A lower bound from overlapping impurity models for a C₁₆H₁₄ hydrocarbon with two hexagons in the Hubbard model

The molecule is C₁₆H₁₄, with the SMILES C=C(C=Cc1ccccc1)c1ccccc1. Its 16 carbons, numbered in that order, have one π orbital each, and the 17 bonds are 1–2–…–10, 11–12–13–14–15–16, 2–11, 5–10 and 11–16. The Hamiltonian is H = −Σ tᵢⱼhᵢⱼ + U Σ nᵢ↑nᵢ↓, where hᵢⱼ = Σσ (c†ᵢσ cⱼσ + h.c.) hops along a bond. The hopping tᵢⱼ is 1.1 on 1–2 and 3–4, 0.9 on 2–3, 2–11 and 4–5, and 1 on the other bonds, with U = 1.5.

We bound E₀, the lowest energy of this finite lattice model with 16 π electrons, by writing H as small impurity models plus free electrons.

Bounds are rounded outwards (lower ones down, upper ones up). Gaps and their percentages come from the printed numbers.

The Hückel levels are ±2.207, ±2.092, ±1.688, ±1.297, ±1 (twice), ±0.880 and ±0.544, so 16 free electrons close a shell below a gap of 1.088. The best determinant found gives −15.416 and a matrix-product state of bond dimension 320 gives E₀ ≤ −16.051. The difference, 0.635, serves as the correlation energy.

Let P be the spin-summed density matrix of free electrons at a temperature τ. For τ = 0.3, the best of seven tried for single atoms, the chemical potential is 0.00 and the occupations, each rounded from its full value, are over 1.99 (×2), 1.99, 1.97, 1.93 (×2), 1.90, 1.72, 0.28, 0.10, 0.07 (×2), 0.03, 0.01 and under 0.01 (×2). In P, atom i is tied to just one other orbital, its bath fᵢ ∝ Σ Pᵢⱼcⱼ over j ≠ i. Since 1.5n↑n↓ = 0.75(n − 1)² + 0.75(n − 1), we take from H, for each atom, the two-orbital piece 0.75(nᵢ − 1)² − vΣσ(c†ᵢσfᵢσ + h.c.), with fᵢ normalized. What remains has no interaction, and the lowest energies of all the parts add up to a lower bound, although the fᵢ overlap. A piece's lowest energy is 0.375 − √(0.140625 + 4v²). Below, fᵢ is row i of 100P, rounded and without its smallest entries, for the first of the equivalent atoms; v is tuned; and the slack is the piece's mean in the symmetry-averaged trial state less its bound.

atoms | fᵢ ∝ | v | energy ≥ | slack
1 | 77c₂ − 21c₄ − 15c₁₂ − 15c₁₆ + 9c₁₄ + 6c₆ + 6c₁₀ − 4c₈ | 0.17 | −0.1312 | 0.074
2 | 77c₁ + 42c₃ + 36c₁₁ − 7c₅ − 5c₁₃ − 5c₁₅ | 0.53 | −0.7494 | 0.030
3 | 77c₄ + 42c₂ − 15c₆ − 15c₁₀ + 9c₈ − 6c₁₂ − 6c₁₆ + 4c₁₄ | 0.34 | −0.4016 | 0.037
4 | 77c₃ + 42c₅ − 21c₁ − 7c₁₁ − 6c₇ − 6c₉ | 0.34 | −0.4016 | 0.039
5 | 58c₆ + 58c₁₀ + 42c₄ − 25c₈ − 7c₂ | 0.44 | −0.5816 | 0.039
6, 10 | 66c₇ + 58c₅ − 27c₉ − 15c₃ + 6c₁ | 0.4 | −0.5086 | 0.034
7, 9 | 66c₆ + 63c₈ − 27c₁₀ − 6c₄ | 0.62 | −0.9205 | 0.019
8 | 63c₇ + 63c₉ − 25c₅ + 9c₃ − 4c₁ | 0.34 | −0.4016 | 0.044
11 | 59c₁₂ + 59c₁₆ + 36c₂ − 26c₁₄ − 7c₄ | 0.47 | −0.6371 | 0.034
12, 16 | 65c₁₃ + 59c₁₁ − 28c₁₅ − 15c₁ − 6c₃ | 0.44 | −0.5816 | 0.029
13, 15 | 65c₁₂ + 64c₁₄ − 28c₁₆ − 5c₂ | 0.58 | −0.8442 | 0.020
14 | 64c₁₃ + 64c₁₅ − 26c₁₁ + 9c₁ + 4c₃ | 0.38 | −0.4725 | 0.037

The 16 pieces add up to at least −9.4864. H's one-body matrix less theirs has eigenvalues e = ±1.291, ±1.107, ±0.744, ±0.412, ±0.094, ±0.003, ±0.002 and ±0.001, and the remainder is Σ e(n − 1) over those orbitals. With 16 electrons Σ e(n − 1) is at least −7.308, so E₀ ≥ −7.308 − 9.4864 = −16.7944. The 16 pieces' slacks add up to 0.538, which is 72% of the 0.7434 between this and the upper bound. The pieces take so much hopping that the gap at the Fermi level shrinks from 1.088 to almost nothing in the remainder.

With P unrounded, τ sets how far the baths reach. A piece can also be a bond with its baths (orthogonalized to it and each other), any one-body terms and tuned shares of U. Each bound is found and verified in about 0.2 s for atoms and 0.9 s for bonds, and gaps are shares of the correlation energy.

τ | neighbours' share of Σ Pᵢⱼ², i ≠ j | E₀ ≥ from 16 atoms | gap | E₀ ≥ from 17 bonds | gap
0.1 | 88% | −16.908 | 135% | −16.279 | 36%
0.2 | 89% | −16.826 | 122% | −16.281 | 36%
0.3 | 91% | −16.744 | 109% | −16.283 | 37%
0.5 | 95% | −16.762 | 112% | −16.262 | 33%
0.7 | 98% | −16.920 | 137% | −16.257 | 32%
1 | 99% | −17.179 | 178% | −16.315 | 42%
2 | 99.9% | −17.526 | 232% | −16.428 | 59%

Without baths, the bounds and gaps are −21.417 (845%) for atoms, −19.684 (572%) for bonds, −17.737 (266%) for triples and −16.571 (82%) for connected sets of four. At best, −16.257 ≤ E₀ ≤ −16.051. At other U, the best of those temperatures give:

U | best determinant | E₀ ≤ | τ | E₀ ≥ from atoms | gap | τ | E₀ ≥ from bonds | gap
0.5 | −19.416 | −19.486 | 0.2 | −19.591 | 150% | 0.1 | −19.513 | 39%
1 | −17.416 | −17.697 | 0.3 | −18.053 | 127% | 0.1 | −17.800 | 37%
2 | −13.416 | −14.548 | 0.5 | −15.561 | 89% | 0.7 | −14.835 | 25%
4 | −7.868 | −9.953 | 1 | −11.966 | 97% | 1 | −10.474 | 25%
8 | −4.137 | −5.609 | 2 | −7.661 | 139% | 2 | −6.109 | 34%